Glauber dynamics of the Widom–Rowlinson mixture on the Lieb lattice

Every site of the Lieb lattice (each corner site has 4 neighbours; each edge site has 2 neighbours) has a particle A or B, or none (0). A configuration's weight has a factor 0 per bond that joins A to B, 1/3 per particle on corner sites and 2/3 per particle on edge sites. At rate 1 each site is redrawn given the rest. Bound the generator's least nonzero decay rate Δ, for all large periodic systems whose sides are multiples of 6 cells.

All bounds and ranges are rounded outwards (lower limits down, upper ones up). The percentage width comes from the printed bounds.

Dobrushin's bound. A one-site difference between two coupled copies heals at rate 1. It spreads to a neighbour no faster than its influence, the total variation by which it changes that neighbour's law. So Δ ≥ 1 − Σ influence. Throughout, outside neighbours are treated as independent, even if shared or adjacent, which only adds cases. A site's law, as one neighbour (the partner) changes, with one row for each value of its odds, up to symmetry:
other neighbours | odds A:0:B without the partner | odds if the partner is A, 0, B | influence
corner site:
AAB | 0:1:0 | 0:1:0, 0:1:0, 0:1:0 | 0
000 | 1:3:1 | 1:3:0, 1:3:1, 0:3:1 | 1/4
AAA | 1:3:0 | 1:3:0, 1:3:0, 0:1:0 | 1/4
edge site:
0 | 2:3:2 | 2:3:0, 2:3:2, 0:3:2 | 2/5
A | 2:3:0 | 2:3:0, 2:3:0, 0:1:0 | 2/5
Here weighting corner and edge sites 25:14 multiplies each term by the neighbour's weight over the site's, and 1 − max((56/25)·2/5, (25/7)·1/4) gives Δ ≥ 0.104.

Pairs. Minus the generator is a sum H of projectors hₓ = 1 − (conditional average over site x), which commute unless adjacent, so H² ≥ H + Σ{h,h′} over bonds. Also {h,h′} ≥ −c(th + h′/t) for any t > 0, with c the two sites' maximal correlation given the rest. The largest distinct values:
their odds without each other | joint weights | c²
1:3:0, 2:3:2 | [[2,3,0], [6,9,6], [0,0,0]] | 1/14
1:3:0, 0:3:2 | [[0,1,0], [0,3,2], [0,0,0]] | 2²/(1·5·4·2) = 1/10
1:3:1, 2:3:0 | [[2,3,0], [6,9,0], [0,3,0]] | 2/25
So c ≤ 0.3163. Then weighting corner and edge sites 17:12 multiplies each term by the neighbour's weight over the site's, and 1 − max((48/17)·0.3163, (17/6)·0.3163) gives Δ ≥ 0.103.

The coefficient of h may depend on the other sites, which h leaves alone. An exact check shows {h,h′} + ah + a′h′ ≥ 0 with these a, listed by the site's odds without its partner, for partner A, 0, B (a dash where h vanishes):
corner site: 1:3:0 → 0.21, 0.15, –; 1:3:1 → 0.39, 0.21, 0.39; 0:3:1 → –, 0.15, 0.21
edge site: 2:3:0 → 0.15, 0.68, –; 2:3:2 → 0.16, 0.42, 0.16; 0:3:2 → –, 0.68, 0.15
Over its bonds, a site's a add up, in some of the tightest cases, to 4·0.21 = 0.84 amid AAAA (corner); 3·0.15 + 0.39 = 0.84 amid A000 (corner); 4·0.21 = 0.84 amid 0000 (corner); 0.39 + 3·0.15 = 0.84 amid 000B (corner); 0.68 + 0.16 = 0.84 amid A0 (edge); 2·0.42 = 0.84 amid 00 (edge); 0.68 + 0.16 = 0.84 amid 0B (edge). The largest possible sum is 0.84, so Δ ≥ 0.16.

Clusters. A semidefinite program shares the products in H² among the bonds and the connected sets of k sites, so that each set's Σb{h,h′} + Σah is ≥ 0 for every boundary. Then Δ ≥ 1 − Σa, summed over the sets that contain a site.
k | shapes | boundary cases | Δ ≥ (each a constant) | Δ ≥ (each a depends on the neighbours) | unknowns in the latter | seconds
2 | 1 | 12 | 0.105 | 0.167 | 14 | 0.02
3 | 2 | 46 | 0.239 | 0.300 | 48 | 0.1
4 | 2 | 90 | 0.335 | 0.365 | 80 | 0.8
Without the positive products of non-neighbours, k = 4 gives 0.245.

Upper bound. Δ ≤ ⟨H²⟩/⟨H⟩ for any test function. Take Σεₓuₓ, with u = 1, 0, −1 on A, 0, B and ε of one sign, of size 3:1 on corner and edge sites. With dₓ = hₓuₓ, the ratio is 1 + 2Σ_bonds Re(ε*ε′)⟨dd′⟩/Σ_sites |ε|²⟨d²⟩. Each average lies between its extremes over all boundary conditions of a surrounding patch:
patch | ⟨d²⟩ corner | ⟨d²⟩ edge | ⟨dd′⟩ | Δ ≤
6 sites (0.02 s) | 0.115 to 0.189 | 0.405 to 0.523 | −0.0722 to −0.0375 | 0.673
10 sites (0.04 s) | 0.115 to 0.133 | 0.44 to 0.478 | −0.0571 to −0.0402 | 0.552
12 sites (0.2 s) | 0.117 to 0.133 | 0.45 to 0.478 | −0.0472 to −0.0402 | 0.552
Per cell, the last is 1 + (−24·0.0402)/(9·0.133 + 2·0.478). So 0.365 ≤ Δ ≤ 0.552, a width of 34% of the upper bound.